Bounds from concavity in the pair-hopping model on the square-kagome lattice at n = 1

Spin-½ electrons move on an infinite two-dimensional lattice with sites A, B, C, D, E and F in each cell. Each cell's bonds, with the far end's cell offset in brackets, are of two types:
  α: A–B, A–C, B–D, C–D
  β: A–E, A–F, B–E, C–F, E–C(1,0), E–D(1,0), F–B(0,1), F–D(0,1)
Each site has four bonds.

  H = Σ_bonds [−t T_ij − W P_ij],

with T_ij = Σ_σ (c†_iσ c_jσ + h.c.), n_i = n_i↑ + n_i↓ and P_ij = c†_i↑ c†_i↓ c_j↓ c_j↑ + h.c. Here t = 1 and W = 0.5. There is n = 1 electron per site, and e is the ground-state energy per site. What do energy bounds at other values of W prove about w = ⟨∂H/∂W⟩ per site, in any ground state at W = 0.5?

Bounds on e and w are rounded outwards (lower ones down, upper ones up), and a tiny safety margin can shift even round values. Gaps come from the printed numbers.

Here w = −(2/3)⟨P_ij on α bonds⟩ − (4/3)⟨P_ij on β bonds⟩, averaged over equivalent terms. The ground state at W = 0.5 is a trial state at any other W, so e(W) ≤ e(0.5) + (W − 0.5)w. A lower bound at a larger W therefore limits w from below, and one at a smaller W from above.

Lower bounds come from Anderson's argument. In a symmetry-averaged state equivalent terms have equal means, so one cell of H − μ Σ n_i has the same mean as any cluster operator h with the same total coefficient for each type of term. That mean is at least the lowest level of h over all particle numbers. The equivalent sites are A ~ B ~ C ~ D and E ~ F. The coefficients are optimized on the sites A00 B00 C00 E00, and then on E01 F10 A11 B11 C11 D11 E11 F11, in 2 s a point. Sites are named by position, so B10 is site B of cell (1,0). Upper bounds are from mean-field states or strips in matrix-product states of bond dimension up to 64. The gap between the two is given relative to the energy that the upper bound gains over uncorrelated sites, filled at random. These have energy 0.

At W = 0.5, with sites numbered from 1 as listed, the coefficients on four sites, at μ = 1.61, round to
  h = −3.64 T_12 − 0.36 T_13 − 4.02 T_14 − 3.98 T_24 − 2.16 P_12 + 0.16 P_13 − 2.36 P_14 − 1.64 P_24 − 3.24 n_1 − 3.18 n_2 − 0.02 n_3 − 3.22 n_4.
With 0, 1, 2, … electrons the lowest levels are about 0.00, −10.98, −23.50, −23.57, −23.645, −23.639, −23.636, −20.25, −19.32. The proved minimum gives e ≥ [−23.6451 + 1.61 × 6]/6 ≥ −2.331.

At W = 1, the coefficients on four sites, at μ = 1.26, round to
  h = −3.35 T_12 − 0.65 T_13 − 4.04 T_14 − 3.96 T_24 − 4.25 P_12 + 0.25 P_13 − 4.53 P_14 − 3.47 P_24 − 2.53 n_1 − 2.47 n_2 − 0.04 n_3 − 2.52 n_4.
The levels are about 0.00, −10.10, −23.63, −23.75, −23.861, −23.846, −23.846, −16.89, −15.12. The proved minimum gives e ≥ [−23.8613 + 1.26 × 6]/6 ≥ −2.717. A separate certificate, not shown, has less rounded coefficients, and its own minimum over all particle numbers gives −2.716.

The table's other lower bounds, including all those on 8 sites, come from separate certificates that are not shown. Unless stated otherwise, what follows uses the better lower bound in each row.
W | lower bound, 4 sites | lower bound, 8 sites | upper bound | gap
0 | −2.001 | −1.993 | – | –
0.125 | −2.078 | −2.026 | – | –
0.25 | −2.159 | −2.062 | −1.818 | 13%
0.375 | −2.243 | −2.102 | – | –
0.5 | −2.331 | −2.146 | −1.867 | 15%
0.75 | −2.517 | −2.249 | – | –
1 | −2.716 | −2.376 | −1.997 | 19%
1.5 | −3.153 | −2.706 | – | –
2 | −3.639 | −3.122 | – | –

The chords from W = 0.5 are:
  to 0: w ≤ (−1.867 + 1.993)/0.5 ≤ 0.252
  to 0.125: w ≤ (−1.867 + 2.026)/0.375 ≤ 0.424
  to 0.25: w ≤ (−1.867 + 2.062)/0.25 ≤ 0.780
  to 0.375: w ≤ (−1.867 + 2.102)/0.125 ≤ 1.880
  to 0.75: w ≥ (−2.249 + 1.867)/0.25 ≥ −1.528
  to 1: w ≥ (−2.376 + 1.867)/0.5 ≥ −1.018
  to 1.5: w ≥ (−2.706 + 1.867) ≥ −0.839
  to 2: w ≥ (−3.122 + 1.867)/1.5 ≥ −0.837
So −0.837 ≤ w ≤ 0.252, from W = 2 and 0. The trial state has −0.196 (uncertified). With four sites the range is −1.182 to 0.268. The short chord to 0.75 is not the best, and over so small a step the gap 0.279 amounts to 1.1 in w.

At W = 0.25 the best chords go to 1.5 and 0: w ≥ (−2.706 + 1.818)/1.25 ≥ −0.711 and w ≤ (−1.818 + 1.993)/0.25 ≤ 0.700, against −0.196 in the trial state.
At W = 1 the best chords go to 2 and 0: w ≥ (−3.122 + 1.997) ≥ −1.125 and w ≤ (−1.997 + 1.993) ≤ −0.004, against −0.389 in the trial state.
These two ranges overlap, so they do not prove that w changes at all. Concavity also fills in the table: e(0.625) is at least the average of −2.146 and −2.249, so at least −2.198, and at most −1.867 + 0.125 × (0.252) ≤ −1.835.